Temple and Lehmann bounds for a sum of two powers in the p wave

In the continuum in three dimensions, H = −∇² + V(r) (ħ = 1, mass ½), with V(r) = r − 4/r. Bound the lowest level E with ℓ = 1, using N-term polynomials in r times r² e^(−1.5r) or in r² times r² e^(−0.4r²) as reduced radial functions. Errors are relative to the kinetic energy.

Bounds are rounded outwards (lower ones down, upper ones up), and Temple's parameter ρ is rounded down. Errors and the gap come from the printed numbers.

Temple's bound, E ≥ ⟨H⟩ − σ²/(ρ − ⟨H⟩) with σ² = ⟨H²⟩ − ⟨H⟩², follows from (H − E)(H − ρ) ≥ 0. It needs a ρ above ⟨H⟩ and no higher than the rest of this sector's spectrum. Interval arithmetic shows V ≥ 4.214 − 8.44/r. That Coulomb potential, a constant plus −b/r with b = 8.44, adds −b²/(2n + 4)² to that constant for n nodes. It therefore has its second level at 4.214 − (8.44/6)² ≈ 2.235, so take ρ = 2.2. For reference, node counting gives 0.87444863 < E < 0.87444864, with a kinetic energy near 2.30. The tables give the N-term Ritz upper bound, that state's variance and Temple bound, and Lehmann's lower bound. Brackets give errors from the middle of the node count's interval.

For u = r² e^(−1.5r), Hu/u = 2/r − 2.25 + r. ⟨1/r⟩ = 3/4 = 0.75 and ⟨r⟩ = 5/3 ≈ 1.6666667, so ⟨H⟩ ≈ 0.9166667. The square is 4/r² − 9/r + 9.0625 − 4.5r + r², so ⟨H²⟩ ≈ 3.000000 − 6.750000 + 9.062500 − 7.500000 + 3.333333 ≈ 1.145833 and σ² ≈ 0.30556. Temple subtracts 0.30556/1.2833 ≈ 0.2381.
With u normalized and ru added, the matrices of 1, H and H² are S ≈ [[1, 1.66667], [1.66667, 3.33333]], H ≈ [[0.916667, 1.58333], [1.58333, 4.61111]] and G ≈ [[1.14583, 1.38194], [1.38194, 10.1157]]. From the unrounded entries, Ritz's equation is λ² − 4.30000λ + 3.09583 ≈ 0. Lehmann's bound, the best Temple bound in the span, is the root below ρ of det(G − ρH − λ(H − ρS)), here λ² − 7.49723λ + 5.18546 ≈ 0.
N | Ritz | its σ² | its Temple bound | Lehmann
1 | 0.917 (1.9%) | 0.306 | 0.67 (8.9%) | 0.67 (8.9%)
2 | 0.915 (1.8%) | 0.366 | 0.63 (11%) | 0.77 (4.5%)
3 | 0.8791 (0.20%) | 0.0291 | 0.857 (0.76%) | 0.864 (0.45%)
4 | 0.87479 (0.015%) | 0.00981 | 0.8673 (0.31%) | 0.8711 (0.15%)
6 | 0.874477 (0.0012%) | 0.000334 | 0.87422 (0.0099%) | 0.87430 (0.0065%)
8 | 0.8744505 (0.000081%) | 0.0000701 | 0.874397 (0.0022%) | 0.874428 (0.00090%)
At N = 8 (60 ms), the Ritz state's innermost 1% of probability carries 70% of σ², and its outermost 1% carries 10%. The node count's ρ = 3.04 would take Lehmann's bound to 0.8744403 (0.00036%).

For u = r² e^(−0.4r²), Hu/u = −4/r + 4 + r − 0.64r². ⟨1/r⟩ = 8√5/(15√π) ≈ 0.6728353, ⟨r⟩ = 4√5/(3√π) ≈ 1.682088 and ⟨r²⟩ = 25/8 = 3.125, so ⟨H⟩ ≈ 0.990747. The square is 16/r² − 32/r + 8 + 13.12r − 4.12r² − 1.28r³ + 0.4096r⁴, so ⟨H²⟩ ≈ 8.53333 − 21.53073 + 8.00000 + 22.06900 − 12.87500 − 8.07402 + 5.60000 ≈ 1.72258 and σ² ≈ 0.74100. Temple subtracts 0.74100/1.2093 ≈ 0.6128.
Adding r²u gives S ≈ [[1, 3.125], [3.125, 13.6719]], H ≈ [[0.990747, 3.32948], [3.32948, 24.2766]] and G ≈ [[1.72258, 5.48053], [5.48053, 67.5022]]. From the unrounded entries, Ritz's equation is λ² − 4.35525λ + 3.31943 ≈ 0. Lehmann's is λ² − 4.94481λ + 1.77191 ≈ 0.
N | Ritz | its σ² | its Temple bound | Lehmann
1 | 0.991 (5.1%) | 0.741 | 0.37 (22%) | 0.37 (22%)
2 | 0.99 (5.0%) | 0.775 | 0.34 (23%) | 0.38 (21%)
3 | 0.916 (1.8%) | 0.530 | 0.50 (16%) | 0.60 (12%)
4 | 0.906 (1.4%) | 0.483 | 0.53 (15%) | 0.60 (12%)
6 | 0.889 (0.63%) | 0.349 | 0.62 (11%) | 0.67 (8.9%)
8 | 0.8823 (0.34%) | 0.268 | 0.67 (8.9%) | 0.71 (7.1%)
At N = 8 (70 ms), the Ritz state's innermost 1% of probability carries 71% of σ², and its outermost 1% carries 3%.

With ρ = 2.2, the tables give at best 0.874428 ≤ E ≤ 0.8744505, a gap of 0.00098%.